Temple's bound with a proved gap for a C₈H₈ anion with one triangle in the Hubbard model

The neutral parent is C₈H₈, with the SMILES [CH2]C=CC([CH2])=C1C=C1. Its eight carbons, numbered in that order, have one π orbital each, and the eight bonds are 1–2–3–4–5, 6–7–8, 4–6 and 6–8. The Hamiltonian is H = −t Σ hᵢⱼ + U Σ nᵢ↑nᵢ↓, where hᵢⱼ = Σσ (c†ᵢσ cⱼσ + h.c.) hops along a bond. Here t = 1 and U = 0.5, so energies are in units of t.

With nine π electrons and total spin 1/2, this finite lattice model has 2,352 multiplets, with energies E₀ ≤ E₁ ≤ …. We bound E₀ from both sides, using only products of the Hamiltonian with vectors.

Bounds are rounded outwards: lower ones (including Temple's ρ) down, and upper ones (the mean energies) up. Differences and percentages come from the printed numbers.

Temple's inequality says that a state with mean energy m and variance σ² gives E₀ ≥ m − σ²/(ρ − m), provided that m < ρ ≤ E₁. It follows from ⟨(H − E₀)(H − ρ)⟩ ≥ 0. A Ritz value for E₁ is an upper bound, so it can't serve as ρ. But the repulsion is positive, so no level Eⱼ falls as U grows, and at U = 0 all are known. The Hückel levels are −2.303, −1.618, −1, 0, 0.618, 1, 1.303 and 2. Listing their occupations from the lowest up, the free doublets begin:

level | occupations | energy
E₀ | 22221 | −9.224
E₁ | 222201 | −8.842
E₂ | 22212 | −8.606
E₃ | 2222001 | −8.539
E₄–E₅ | 222111 | −8.224
E₆–E₇ | 2221101 | −7.921
E₈–E₉ | 222102, 22220001 | −7.842
E₁₀–E₁₁ | 222021, 22122 | −7.606
E₁₂–E₁₃ | 2221011 | −7.539
E₁₄ | 2220201 | −7.303
E₁₅ | 2221002 | −7.236
E₁₆–E₂₀ | 22211001, 222012, 221211 | −7.224
E₂₁ | 21222 | −6.988
E₂₂–E₂₅ | 2220111, 2212101 | −6.921
E₂₆–E₂₈ | 22210101, 221202 | −6.842
E₂₉ | 2220102 | −6.618

The free E₁ gives ρ = −8.842, but at U = 0.5 the best trial state has m = −7.9477368, which is above it. So start from E₂₉ ≥ −6.619 and raise U in steps, with the start and the steps planned from the numerical low spectrum up to the final U. Eⱼ ≥ x means that at most j levels lie below x, so finding i of them in a window under x leaves at most j − i below the window, there and at all larger U. Residuals verify each value to 10⁻⁴ (0.06 s in all, without the planning).

U | known | eigenvalues found below that | conclusion
0.05 | E₂₉ ≥ −6.619 | −6.7058, −6.7186, −6.7283, −6.7845, −6.7884, −6.7925, −6.7991, −6.8538 | E₂₁ ≥ −6.854
0.1 | E₂₁ ≥ −6.854 | −6.9435, −6.9569, −6.9645, −6.9672, −6.9775, −6.9795, −7.04892 | E₁₄ ≥ −7.050
0.15 | E₁₄ ≥ −7.050 | −7.1702, −7.1997, −7.2171, −7.2343 | E₁₀ ≥ −7.235
0.2 | E₁₀ ≥ −7.235 | −7.3093, −7.3158, −7.4037, −7.4170 | E₆ ≥ −7.418
0.3 | E₆ ≥ −7.418 | −7.4771, −7.5464 | E₄ ≥ −7.547
0.35 | E₄ ≥ −7.547 | −7.6258, −7.7470 | E₂ ≥ −7.748
0.45 | E₂ ≥ −7.748 | −7.7577 | E₁ ≥ −7.758

So ρ = −7.758 is valid at U = 0.5, whereas such a chain from E₁₄ or E₂₁ is estimated to end near −7.99 or −7.88. The trial states are Lanczos vectors grown from the free ground doublet, which has Σ⟨nᵢ↑nᵢ↓⟩ = 0.4999 + 0.2704 + 0.4545 + 0.3115 + 0.5607 + 0.2214 + 2×0.1525 = 2.6234, and so m ≈ −9.224 + 0.5×2.6234. The tridiagonal matrix begins with −7.91, −2.70, −3.15, −1.18, 0.52 on its diagonal and 0.38, 1.90, 2.66, 3.77 beside it. Lehmann's bound is Temple's for the vector of the same Krylov space that makes it highest. Widths are shares of the 0.0367 that m gains in all.

Lanczos steps | m ≥ E₀ | σ² | ρ − m | Temple | width | Lehmann | width
0 | −7.911 | 0.146 | 0.153 | −8.87 | 2613% | −8.87 | 2613%
1 | −7.9398 | 0.0191 | 0.1818 | −8.05 | 300% | −8.033 | 254%
2 | −7.94443 | 0.00794 | 0.18643 | −7.988 | 119% | −7.973 | 78%
3 | −7.946 | 0.00443 | 0.188 | −7.970 | 65% | −7.959 | 35%
4 | −7.9467 | 0.00219 | 0.1887 | −7.959 | 34% | −7.9527 | 16%
6 | −7.9474 | 0.000872 | 0.1894 | −7.9521 | 13% | −7.9493 | 5.2%
8 | −7.94767 | 0.000216 | 0.18967 | −7.9489 | 3.4% | −7.94820 | 1.4%
10 | −7.94772 | 0.000040 | 0.18972 | −7.94794 | 0.60% | −7.94784 | 0.33%
12 | −7.9477368 | 0.0000060 | 0.1897368 | −7.947769 | 0.088% | −7.947756 | 0.052%

Taking E₀ ≈ −7.9477368, after one step the upper bound is off by 0.0079 and Temple's by 0.10. The inequality allows the admixed states to sit at ρ, 0.190 above E₀, while their typical excitation energy σ²/(m − E₀) is 0.0191/0.0079 ≈ 2.4. The numerical E₁ ≈ −7.641 in place of ρ would narrow Temple's last bracket by a factor of 1.62. Temple's last bound is −7.947769, and Lehmann's best gives −7.947756 ≤ E₀ ≤ −7.9477368. This doublet is nondegenerate, with the next at least 0.1897368 higher.